A particle in an undecomino with two partitions

· · A ·
B C D E
F G H I
J K · ·

A to K are unit squares. Walls of zero thickness stand between C and G and between D and H. Bound the lowest eigenvalue λ of the continuum −∇² in the lettered region, with ψ = 0 on its walls. Then bound the probabilities of some well-occupied squares.

Bounds, including those on probabilities, are rounded outwards (lower ones down, upper ones up). Gaps and the probabilities' ranges come from the printed bounds.

Enlarging the region lowers λ, so the enclosing 4×4 box gives λ ≥ π²(1/16 + 1/16) ≥ 1.233. Rounding it into a disc of the same area 11 also lowers it (Faber–Krahn), so λ ≥ 2.4048²π/11 ≥ 1.651. Along a wall-to-wall chord of length ℓ, the kinetic energy is at least π²/ℓ² per unit probability. Summed over the axis-parallel chords through a point, 1/ℓ² is 1/16 + 1/9 = 25/144 in B and F; 1/16 + 1/4 = 5/16 in D, E, G and I; 1/9 + 1/4 = 13/36 in J; 1/4 + 1/4 = 1/2 in K; 1/16 + 1 = 17/16 in C and H; 1/4 + 1 = 5/4 in A. So λ ≥ 25π²/144 ≥ 1.713.

The inscribed 2×2 rectangle FGJK gives λ ≤ π²/2 ≤ 4.935. A better trial state mixes the normalized ground states of three rectangles, each extended by zero: u₁ on FGJK (2×2, level 4.935), u₂ on FGHI (4×1, level 10.49) and u₃ on BFJ (1×3, level 10.97). Where they overlap, (∫uᵢuⱼ, ∫∇uᵢ·∇uⱼ) is (0.360, 1.12) for u₁u₂; (0.486, 1.74) for u₁u₃; (0.171, 0.295) for u₂u₃. These are rounded to the safe side, and ψ = 10u₁ + u₂ + u₃ has ∫ψ² ≥ 119.262 and ∫|∇ψ|² ≤ 572.75, so λ ≤ 4.803.

Hersch's method gives each shared edge its own number p, and adds p∫ψ² over that edge to the energy on one side and −p∫ψ² on the other, which changes nothing in total. Each square then separates into intervals with these Robin coefficients at their ends (∞ at walls), and λ is at least the lowest square's level. The table gives each interval's two coefficients and its ground state, with rounded constants and coordinates measured within the square, and adds up the exact levels, each rounded down.

square | x ends: ground state | y ends: ground state | level ≥
A | (∞, ∞): sin(πx) | (−2.4, ∞): sinh(2.36(1−y)) | 9.86 − 5.56 = 4.30
B | (∞, 2.3): sin(2.35x) | (−1.4, ∞): sinh(1.14(1−y)) | 5.50 − 1.31 = 4.19
C | (−2.3, 0.7): cosh(2.32(1−x) + 0.31) | (∞, ∞): sin(πy) | −5.41 + 9.86 = 4.45
D | (−0.7, −0.5): cosh(1.16(1−x) − 0.46) | (∞, 2.4): sin(2.36y) | −1.35 + 5.58 = 4.23
E | (0.5, ∞): sin(1.84(1−x)) | (−0.7, ∞): sin(0.921(1−y)) | 3.37 + 0.84 = 4.21
F | (∞, 0.3): sin(1.74x) | (0.2, 1.4): cos(1.09y − 0.18) | 3.03 + 1.18 = 4.21
G | (−0.3, 2.3): sin(0.877(1−x) + 0.36) | (0.5, ∞): sin(1.84(1−y)) | 0.76 + 3.37 = 4.13
H | (−2.3, 0.8): cosh(2.32(1−x) + 0.36) | (∞, ∞): sin(πy) | −5.40 + 9.86 = 4.46
I | (−0.8, ∞): sin(0.759(1−x)) | (∞, 0.7): sin(1.92y) | 0.57 + 3.68 = 4.25
J | (∞, −0.2): sin(1.43x) | (∞, −0.2): sin(1.43y) | 2.05 + 2.05 = 4.10
K | (0.2, ∞): sin(1.69(1−x)) | (∞, −0.5): sin(1.17y) | 2.85 + 1.35 = 4.20

Hence λ ≥ 4.10, set by J. Subdividing tightens this. Each row below uses the optimal p on its grid for the lower bound, and Rayleigh–Ritz with piecewise biquadratic functions for the upper one. Graded parts grow as 1:3:5:… from both ends.

parts per side | numbers p | functions | lower | upper | gap/upper | time
1 | 12 | 24 | 4.18 | 4.56 | 8.3% | 7 ms
2 equal | 68 | 136 | 4.26 | 4.49 | 5.1% | 20 ms
4 equal | 312 | 624 | 4.34 | 4.47 | 2.9% | 40 ms
8 equal | 1328 | 2656 | 4.395 | 4.452 | 1.3% | 0.1 s
8 graded | 1328 | 2656 | 4.419 | 4.445 | 0.58% | 0.1 s
16 graded | 5472 | 10944 | 4.4347 | 4.4423 | 0.17% | 0.7 s

The certificate's 4.10 closes 87% of the gap between the chords' 1.713 and the upper bound 4.4423.

Add a potential ±v where the ground state has probability P. As a trial state it gives λ(±v) ≤ λ ± vP, so with λ ≤ 4.4423, Hersch's lower bounds on λ(+v) and λ(−v) confine P.

place | v | λ(+v) ≥ | λ(−v) ≥ | proved range of P | best trial state
G | 1 | 4.6984 | 4.1239 | 25.6% to 31.9% | 28.6%
F | 1 | 4.6932 | 4.1269 | 25.0% to 31.6% | 28.2%
K | 1 | 4.6241 | 4.2075 | 18.1% to 23.5% | 20.8%
J | 1 | 4.6108 | 4.2215 | 16.8% to 22.1% | 19.5%